One biased qubit and two modes with transverse and rotating-wave coupling

With Pauli matrices X, Y, Z and untruncated oscillators a and b, in units of a's quantum,
H = 0.1X + Z + a†a + 2b†b + X(a + a†) + [(0.5X − 0.5iY)b† + h.c.].
Bound the ground energy E from below, by sums of squares and by constraints on the ground state's moments.

Bounds are rounded outwards (lower ones down, upper ones up). Gaps and percentages come from the printed numbers, unless stated otherwise.

H is real. A Ritz state with up to 12 quanta gives E ≤ −1.5290332, which is S ≈ 0.524 below the uncoupled level at −1.005. Dropping the squares A†A with A = X + a and 2A†A with A = 0.25X − 0.25iY + b leaves −1.25 + 0.1X + 0.75Z, so E ≥ −2.0067, a gap of 0.91 S.

Any other squares A†A may be dropped too, if what remains acts on the qubit alone. Letting A combine a, a†, b, b† and qubit operators of the same symmetry gives −1.6255, closing 80% of that gap. Further terms in A, the best pair first, with the runners-up in brackets:
Za and Za†: −1.5607, 93% closed (in their place, the pair with Zb would reach about −1.6075 and that with Xa −1.6182).
iYa and iYa†: −1.5504, 96% closed (in their place, the pair with Xa would reach about −1.5506 and that with Xb −1.5601).

Pruned and rounded, such a certificate is H = R + Σ Qᵢⱼvᵢ†vⱼ, with Q positive semidefinite and given by its lower triangle:
v = (X, iY, Z, a, a†, b, b†, Za, Za†),
Q = [0.321; −0.53, 1.144; −0.038, 0.05, 0.03; −0.061, 0.111, 0.03, 0.036; 0.061, −0.111, −0.03, −0.035, 0.036; 0.528, −0.414, 0.005, 0.001, −0.001, 1.989; −0.028, 0.086, −0.005, 0.001, −0.001, 0, 0.011; −0.302, 0.877, −0.025, 0.03, −0.03, −0.001, 0.094, 0.897; −0.08, 0.123, 0.025, 0.03, −0.03, −0.094, 0.001, 0.035, 0.031].
Expanding reproduces H's terms with oscillators, for example:
Xa: −0.061 + 0.061 + 0.877 + 0.123 = 1
Xb: 0.528 − 0.028 = 0.5
iYb: 0.414 + 0.086 = 0.5
a†a: 0.036 + 0.036 + 0.897 + 0.031 = 1
b†b: 1.989 + 0.011 = 2
a: −0.025 + 0.025 = 0
iYa: 0.302 − 0.08 − 0.111 − 0.111 = 0
Za: 0.03 − 0.03 = 0
Zb: 0.005 − 0.005 = 0
a²: −0.035 + 0.035 = 0
What remains is R = −1.573, so E ≥ −1.573. This short version closes 91% of the first gap.

Allowing every A that is linear in the oscillators is the same as minimizing ⟨H⟩ over moments of degree 2 with all ⟨A†A⟩ ≥ 0, and gives −1.5485. An eigenstate also has ⟨[H, O]⟩ = 0, which that optimum violates. Of the most violated cases, these four gain most, with shares from unrounded bounds:
[H, Xa] = −1 − Xa + 2iYa + Zab − Zb†a has the mean 0.063. Imposed alone, it closes 12% of what is left.
[H, Za] = −iY − 0.2iYa − Za − 2i(Ya² + Ya†a) − Xab + Xb†a − i(Yab + Yb†a) has the mean 0.057. Imposed alone, it closes 3.2% of what is left.
[H, iYa] = −Z + 2Xa − iYa − 0.2Za − 2(Za² + Za†a) − Zab − Zb†a has the mean 0.083. Imposed alone, it closes 1.5% of what is left.
[H, Xb] = −0.5 − 0.5Z − 2Xb + 2iYb + Zb² − Zb†b has the mean 0.016. Imposed alone, it closes under 1% of what is left.
A ground state has ⟨O†[H, O]⟩ ≥ 0 as well, since O cannot lower its energy. The cases that limit the fourth moments are
O = a²: ⟨2Xa†²a + 2a†²a²⟩ ≤ 0.
O = ab: ⟨0.5Xa†b†a − 0.5iYa†b†a + Xa†b†b + 3a†b†ab⟩ ≤ 0.
O = b²: ⟨Xb†²b − iYb†²b + 4b†²b²⟩ ≤ 0.

In the table O runs over the products whose commutator fits the degree, and ⟨Oᵢ†[H, Oⱼ]⟩ is a positive matrix.
constraints | moments | lower bound | gap/S | time
degree 2: squares | 32 | −1.5485 | 0.037 | 10 ms
and [H, O] | 32 | −1.5355 | 0.012 | 20 ms
and O†[H, O] | 32 | −1.5355 | 0.012 | 20 ms
degree 4: squares alone | 145 | −1.5485 | 0.037 | 70 ms
and O†[H, O] for O = a², ab, b² | 145 | −1.5305 | 0.0028 | 60 ms
and [H, O] | 145 | −1.52943 | 7.6e-4 | 80 ms
and O†[H, O] | 145 | −1.5290355 | 4.4e-6 | 0.1 s
Squares of degree 4 alone gain nothing, as their quartic terms cannot cancel. The solver's residuals are bounded with the ground state's ‖aᵏψ‖ ≤ 1 and ‖bᵏψ‖ ≤ 0.5ᵏ, which follow from taking those powers for O. Maximizing ⟨H⟩ under the last row's constraints gives E ≤ −1.5263 with no trial state.

With ⟨H⟩ held below the Ritz bound, the sixth row encloses these moments of the equal mixture of ground states:
moment | first row's optimum (uncertified) | proved
⟨X⟩ | −0.442 | [−0.57, −0.54]
⟨Z⟩ | −0.571 | [−0.571, −0.567]
⟨Xa⟩ | −0.734 | [−0.701, −0.697]
⟨Xb⟩ | −0.135 | [−0.133, −0.130]
⟨iYb⟩ | −0.024 | [−0.0273, −0.0266]
⟨a²⟩ | 0.734 | [0.697, 0.701]
⟨a†a⟩ | 0.624 | [0.580, 0.587]
⟨b†b⟩ | 0.034 | [0.0339, 0.0346]